Sturmian bounds for H₈⁷⁺ as a piece of the diamond lattice

Nuclei 1–8, each of charge 1, are fixed at (0,0,1), (0,2,3), (1,1,2), (1,3,0), (2,2,1), (2,4,3), (3,3,2) and (4,4,1), in units of 1.2/√3. An electron in ℝ³, at distances r₁, …, r₈ from them, has H = −½Δ − 1/r₁ − … − 1/r₈ in atomic units. We enclose its ground energy E.

Bounds are rounded outwards (lower ones down, upper ones up), and the ratios Mv/v up for E's lower bound and down for its upper one. Gaps and percentages of −E come from the printed bounds.

The point group Cs makes the sites within {1,8}, {2,6} and {3,7} equivalent. The table gives the distances Rᵢⱼ, the potential of the other charges Zⱼ, and ⟨H⟩ (rounded up) in each nucleus's own 1s orbital. Distances, overlaps and matrices are shown rounded, but used unrounded.
site | to 1 | to 2 | to 3 | to 4 | to 5 | to 6 | to 7 | to 8 | Σ Zⱼ/Rᵢⱼ | 1s energy
1 | 0 | 1.96 | 1.2 | 2.30 | 1.96 | 3.39 | 3.02 | 3.92 | 3.17 | −3.42
2 | 1.96 | 0 | 1.2 | 2.30 | 1.96 | 1.96 | 2.30 | 3.39 | 3.53 | −3.74
3 | 1.2 | 1.2 | 0 | 1.96 | 1.2 | 2.30 | 1.96 | 3.02 | 4.29 | −4.21
4 | 2.30 | 2.30 | 1.96 | 0 | 1.2 | 2.30 | 1.96 | 2.30 | 3.59 | −3.81
5 | 1.96 | 1.96 | 1.2 | 1.2 | 0 | 1.96 | 1.2 | 1.96 | 4.54 | −4.42
Site 5 gives E ≤ −4.42, and merging all 8 units of charge gives E ≥ −32.

In the inner product of −½Δ + k²/2, k/rᵢ = Σₙ Pᵢₙ/n, where Pᵢₙ projects on the n² Sturmians of shell n about site i (hydrogen orbitals, all with exponent k). So H ≥ −k²/2 exactly when K = Σ ZᵢPᵢₙ/n is at most k (Birman–Schwinger). Past shell N, replacing 1/n by 1/(N+1) raises K and gives a lower bound on E, while replacing it by 0 gives an upper bound. As Σₙ Pᵢₙ = 1, either leaves a finite matrix.

For N = 1, K ≤ 4 + ½Σ ZᵢPᵢ₁, and that sum's nonzero eigenvalues are those of Mᵢⱼ = S(Rᵢⱼ)Zⱼ, with the overlap S(R) = (1+kR)e^(−kR). For a positive v, the top one lies between the least and greatest (Mv)ᵢ/vᵢ (Collatz–Wielandt). At k = 4.6, S(1.2) = 0.026, S(1.96) = 0.0012 and the rest are under 0.0005. Here are M, with its columns summed over equivalent sites, and a v:
M | 1,8 | 2,6 | 3,7 | 4 | 5 | v | Mv/v
1 | 1.000 | 0.001 | 0.026 | <0.001 | 0.001 | 1 | 1.029
2 | 0.001 | 1.001 | 0.026 | <0.001 | 0.001 | 1 | 1.031
3 | 0.026 | 0.026 | 1.001 | 0.001 | 0.026 | 1 | 1.082
4 | 0.001 | 0.001 | 0.002 | 1 | 0.026 | 1 | 1.030
5 | 0.002 | 0.002 | 0.052 | 0.026 | 1 | 1 | 1.084
So K ≤ 4 + 1.084/2 ≤ 4.6, and E ≥ −10.58.
For the upper bound, K ≥ Σ ZᵢPᵢ₁. At k = 1.95, S(1.2) = 0.322, S(1.96) = 0.106, S(2.30) = 0.062, S(3.02) = 0.019, S(3.39) = 0.010 and S(3.92) = 0.0041. Here are M, with its columns summed over equivalent sites, and a v:
M | 1,8 | 2,6 | 3,7 | 4 | 5 | v | Mv/v
1 | 1.004 | 0.116 | 0.341 | 0.062 | 0.106 | 4 | 2.034
2 | 0.116 | 1.106 | 0.384 | 0.062 | 0.106 | 5 | 1.966
3 | 0.341 | 0.384 | 1.106 | 0.106 | 0.322 | 7 | 2.017
4 | 0.124 | 0.124 | 0.211 | 1 | 0.322 | 5 | 2.033
5 | 0.211 | 0.211 | 0.643 | 0.322 | 1 | 8 | 2.001
So K reaches 1.966 ≥ 1.95, and E ≤ −1.90125.

More shells, with k tuned, give these bounds in interval arithmetic. Only functions invariant under Cs are needed, as the ground state is positive.
N | functions | tail 8/(N+1) | lower | upper | gap/(−E) | time
1 | 5 | 4 | −10.3 | −1.9 | 166% | 30 ms
2 | 23 | 8/3 | −6.23 | −3.10 | 62% | 30 ms
3 | 62 | 2 | −5.33 | −4.07 | 25% | 30 ms
4 | 130 | 8/5 | −5.14 | −4.68 | 9.1% | 50 ms
6 | 385 | 8/7 | −5.076 | −5.017 | 1.2% | 0.2 s
8 | 852 | 8/9 | −5.067 | −5.047 | 0.40% | 1.1 s
10 | 1595 | 8/11 | −5.0633 | −5.0541 | 0.18% | 4.0 s
From N = 6 to 10 the gap falls like N^−3.6. The upper bound passes site 5's −4.42 by N = 4. An uncertified Ritz calculation in 380 Gaussians gives −5.0599.

A cut only misprices the weight beyond it. Here, uncertified, are the N = 10 trial state's weights ⟨Pᵢₙ⟩ in percent, the Gaussians' ⟨1/rᵢ⟩ = −∂E/∂Zᵢ, and the same derivative of the N = 2 lower bound.
site | n=1 | 2 | 3 | 4 | 5 | 6 | n>6 | ⟨1/rᵢ⟩ | at N=2
1 | 1.7 | 8.0 | 21.7 | 30.2 | 22.3 | 9.8 | 6.3 | 0.523 | 1.06
2 | 4.4 | 15.4 | 30.6 | 30.3 | 13.8 | 3.0 | 2.5 | 0.639 | 1.10
3 | 17.8 | 30.2 | 29.7 | 16.4 | 4.0 | 0.8 | 1.1 | 0.921 | 1.47
4 | 6.9 | 22.1 | 37.4 | 25.9 | 5.2 | 0.9 | 1.6 | 0.732 | 1.14
5 | 34.7 | 40.2 | 19.2 | 4.6 | 0.7 | 0.2 | 0.4 | 1.20 | 1.70
So ⟨−½Δ⟩ ≈ −5.060 + 2×0.523 + 2×0.639 + 2×0.921 + 0.732 + 1.20 ≈ 1.0. Cutting only some sites from 8 shells to 2 drops the lower bound from −5.067 to −5.429 for {1,8} (7.2% of −E), −5.319 for {2,6} (5.0%), −5.170 for {3,7} (2.0%), −5.142 for {4} (1.5%) and −5.082 for {5} (0.30%).

Taking one nucleus away, with the others fixed, releases its repulsion less the rise in E:
removed | N | new E | repulsion lost | net energy released
1 | 7 | [−4.588, −4.566] | [3.1700, 3.1701] | [2.672, 2.704]
2 | 7 | [−4.491, −4.464] | [3.5292, 3.5293] | [2.929, 2.967]
3 | 7 | [−4.323, −4.293] | [4.2869, 4.2870] | [3.516, 3.556]
4 | 9 | [−4.404, −4.391] | [3.5947, 3.5948] | [2.922, 2.945]
5 | 9 | [−4.070, −4.056] | [4.5412, 4.5413] | [3.533, 3.558]
These bounds don't decide whether losing 3 or 5 releases most.